A nuclear rotor with two frozen quasiparticles at spin 9: bounds from sums of squares

A rigid core with rotational constants a_k = 2, 6, 1 carries a fixed angular momentum j = (11/2, 0, 9/2). Its energy is Σ a_k (S_k − j_k)², less the constant 80.75. On the 19 states of S = 9, with [S_x, S_y] = iS_z,
H = 2 S_x² + 6 S_y² + S_z² − 22 S_x − 9 S_z.
Bound the lowest eigenvalue E.

Bounds are rounded outwards (lower ones down, upper ones up). Gaps and percentages come from the printed numbers, unless stated otherwise.

A coherent state along the unit vector n has ⟨S_x²⟩ = 76.5 n_x² + 4.5, so ⟨H⟩ = 153 n_x² + 459 n_y² + 76.5 n_z² − 198 n_x − 81 n_z + 40.5. At n = (√0.5376, 0, 0.68), E ≤ −42.12. At the unrounded minimum the curvatures of ⟨H⟩/S are 21.11 and 98.16, so harmonic fluctuations would lower its −42.132 by (√98.16 − √21.11)²/4, to −49.189 (uncertified). With m the projection on the unrounded best n, the states m = 8 and 7 lie 59.6 and 115 above m = 9, and |⟨9|H|7⟩| ≈ 28.0. Mixing m ≥ 7 gives E ≤ −48.613, m ≥ 5 gives E ≤ −49.658, m ≥ 1 gives E ≤ −49.900 and m ≥ −7 gives E ≤ −49.910.

Berezin–Lieb. H is an integral over coherent-state projectors, which resolve the identity, of a function found by S_x → 10 n_x and S_x² → 10·10.5 n_x² − 5. So E is at least that function's minimum on the sphere. The function is 210 n_x² + 630 n_y² + 105 n_z² − 220 n_x − 90 n_z − 45. Adding −45.15 (n² − 1) and completing squares, E ≥ −45 + 45.15 − 110²/164.85 − 45²/59.85 ≥ −107.09.

Real squares. Adding −0.34 times the Casimir S_x² + S_y² + S_z² = 90 gives H − 30.6 = 1.66 S_x² + 5.66 S_y² + 0.66 S_z² − 22 S_x − 9 S_z. Completing each square, E ≥ 30.6 − 11²/1.66 − 4.5²/0.66 ≥ −72.98. Equality would need the sharp values S_x ≈ 6.63, S_y = 0 and S_z ≈ 6.82, against ΔS_x ΔS_y ≥ |⟨S_z⟩|/2 ≈ 3.41.

Complex squares are positive too, and bring in the commutators:
A = 1.57 S_x + 2.41 iS_y − 10.485, A†A = 2.4649 S_x² + 5.8081 S_y² − 32.9229 S_x − 3.7837 S_z + 109.935225,
B = 0.57 S_z − 1.03 iS_y − 3.295, B†B = 1.0609 S_y² + 0.3249 S_z² − 0.5871 S_x − 3.7563 S_z + 10.857025.
With −0.43 times the Casimir,
H − 38.7 = 1.57 S_x² + 5.57 S_y² + 0.57 S_z² − 22 S_x − 9 S_z = A†A/1.57 + B†B/0.57 + r S_y² − 10.485²/1.57 − 3.295²/0.57,
where r = 5.57 − 2.41²/1.57 − 1.03²/0.57 ≈ 0.0093 > 0. So E ≥ 38.7 − 10.485²/1.57 − 3.295²/0.57 ≥ −50.37.

Diagonalization gives E ≤ −49.91026, which is about 7.78 below the best coherent state's −42.132. Gaps are shares of that 7.78. The ground state's unrounded moments give ⟨A†A/1.57⟩ ≈ 0.21, ⟨B†B/0.57⟩ ≈ 0.23 and ⟨r S_y²⟩ ≈ 0.019. The harmonic estimate is too high by 9.3%. The best sums of squares of polynomials of degree d in the spin give these bounds, beside the (uncertified) moments of their dual solutions. Each row has its own certificate, which isn't printed, so d = 1 can beat the rounded squares above.
d | operators | E ≥ | gap | ⟨S_x²⟩ | ⟨S_y²⟩ | ⟨S_z²⟩ | ⟨S_x⟩ | ⟨S_z⟩ | time
1 | 4 | −50.35158 | 5.7% | 49.02 | 1.87 | 39.12 | 6.68 | 5.76 | 30 ms
2 | 9 | −49.91043 | 0.0022% | 48.49 | 1.99 | 39.53 | 6.64 | 5.80 | 60 ms
exact | – | −49.91027 | – | 48.49 | 1.99 | 39.53 | 6.64 | 5.80 | –

For other spins, with the linear terms multiplied by S/9, the energy, that scale and each method's gap are below. The row S = 9 uses the figures above, and the others unrounded ones.
S | E ≤ | scale | Berezin–Lieb | real squares | d = 1 | d = 2
2 | 1.92 | 1.78 | 832% | 275% | 42% | 0.026%
9/2 | −6.12 | 3.98 | 752% | 285% | 13% | 0.013%
9 | −49.91 | 7.78 | 735% | 297% | 5.7% | 0.0022%
18 | −251.10 | 15.3 | 731% | 305% | 2.6% | ≤0.01%
36 | −1108.21 | 30.4 | 729% | 309% | 1.3% | ≤0.01%